Closed-walk bounds for the Kitaev model on the Kekulé honeycomb lattice, K = (1, 2)

Spins 1/2, with their three Pauli matrices Γ, sit on the infinite Kekulé honeycomb lattice. Its 2D cell has six sites (A1 to A6), and A6(0,−1) is A6 shifted by (0,−1) cells. Each cell's nine bonds form two symmetry classes:
class 1, K₁ = 1: A1–A2, A1–A4, A2–A3, A3–A6, A4–A5, A5–A6 (making hexagons)
class 2, K₂ = 2: A1–A6(0,−1), A2–A5(1,−1), A3–A4(1,0) (making dimers)
A site uses a different Γ for each of its bonds in H = Σ K ΓᵢΓⱼ. Bound the ground-state energy per site, e, without assuming a flux sector.

Bounds are rounded outwards (lower ones down, upper ones up), and any percentage after “over” down. Gaps come from the printed bounds.

Kitaev's mapping turns H into free Majorana fermions with conserved bond signs uᵢⱼ = −uⱼᵢ = ±1. For the best signs, e = −⟨|ε|⟩/2, averaged over the eigenvalues ε of Mᵢⱼ = iKuᵢⱼ. Row sums show |ε| ≤ 4. The moments μₙ = ⟨εⁿ⟩ count closed walks, and odd loops cancel against their reverses. Let w₁, w₂, w₃, w₄ be the mean product of iu around these loops, from −1 (π flux) to 1:
w₁: A1–A4–A3(−1,0)–A2(−1,0)–A5(0,−1)–A6(0,−1), two hexagons a cell
w₂: A1–A2–A3–A6–A5–A4, one hexagon a cell
w₃: A1–A2–A5(1,−1)–A4(1,−1)–A3(0,−1)–A6(0,−1)–A5(0,−1)–A2(−1,0)–A3(−1,0)–A4, three decagons a cell
w₄: A1–A2–A3–A6–A5–A4–A3(−1,0)–A2(−1,0)–A5(0,−1)–A6(0,−1), six decagons a cell
With ΣK² = 6 at A1,
  μ₂ = 6
  μ₄ = 54
  μ₆ = 564 + 32w₁ + 2w₂
  μ₈ = 6342 + 896w₁ + 80w₂
  μ₁₀ = 74556 + 17760w₁ + 2010w₂ + 160w₃ + 160w₄

Cauchy–Schwarz gives e ≥ −√μ₂/2 ≥ −1.2248. An even polynomial that touches t = |ε| from above at 2 and 4 uses more:
  2816 + 1200t² − 48t⁴ + t⁶ − 3456t = (t − 2)²(t − 4)²(44 + 12t + t²) ≥ 0.
Averaging gives 3456⟨|ε|⟩ ≤ 7988 + 32w₁ + 2w₂, which is at most 8022, at w₁ = 1 and w₂ = 1. So e ≥ −1337/1152 > −1.1606.

For a trial sector, take u = 1 along each bond as listed. Then w₁ = 1, w₂ = 1, w₃ = 1 and w₄ = 1, and this sector has μ₄ = 54 and μ₆ = 598. Hölder's inequality gives e ≤ −√(μ₂³/μ₄)/2 ≤ −1.0000, and polynomials under |ε| of degree 8, 12, 16, 20 and 60 give −1.1138, −1.1394, −1.1457, −1.1476 and −1.1485. An uncertified band sum is −1.1486.

Any even polynomial above |ε| on [0, 4] bounds e from below once every loop is given its worst flux. A linear program picks one of each degree, and Sturm's theorem checks it. The last two columns describe the uncertified optimum, and like the gap they use the loop relations.
degree | loop types | e ≥ | with loop relations | relative gap to −1.1485 | touches at t | w₁, w₂, w₃, w₄
2 | 0 | −1.2248 | −1.2248 | 6.6% | 2.4 | –
4 | 0 | −1.1735 | −1.1735 | 2.2% | 2.0, 4.0 | –
6 | 2 | −1.1559 | −1.1559 | 0.64% | 1.8, 3.5 | 1, 1
8 | 2 | −1.1518 | −1.1518 | 0.29% | 1.6, 3.2, 4.0 | 1, 1
10 | 4 | −1.1500 | −1.1500 | 0.13% | 1.5, 2.8, 3.7 | 1, 1, 1, 1
12 | 5 | −1.1495 | −1.1493 | 0.070% | 1.5, 2.5, 3.5, 4.0 | 1, 1, 1, 1
14 | 14 | −1.1492 | −1.1489 | 0.035% | 1.4, 2.2, 3.3, 3.9 | 1, 1, 1, 1
16 | 21 | −1.1492 | −1.1488 | 0.026% | 1.4, 2.1, 3.1, 3.7, 4.0 | 1, 1, 1, 1
18 | 57 | −1.1492 | −1.1487 | 0.017% | 1.3, 1.9, 2.8, 3.5, 3.9 | 1, 1, 1, 1
20 | 107 | −1.1492 | −1.1487 | 0.017% | 1.3, 1.8, 2.6, 3.3, 3.8, 4.0 | 1, 1, 1, 1
The 7919 loop relations at degree 20 are among the linear inequalities that follow when two loops' signs fix that of a third.

The best lower bound is the table's entry for degree 18 with loop relations, from a separate polynomial that isn't printed. So −1.1487 ≤ e ≤ −1.1485. At degree 20 with the loop relations, w₁ ≤ 0.98 would force e ≥ −1.1483, so over 99% of those hexagons have zero flux; and w₂ ≤ 0.24 would force e ≥ −1.1484, so over 62% of those hexagons have zero flux; and w₃ ≤ 0.97 would force e ≥ −1.1484, so over 98% of those decagons have zero flux. Only w₁, w₂ and w₃ were tested in this way.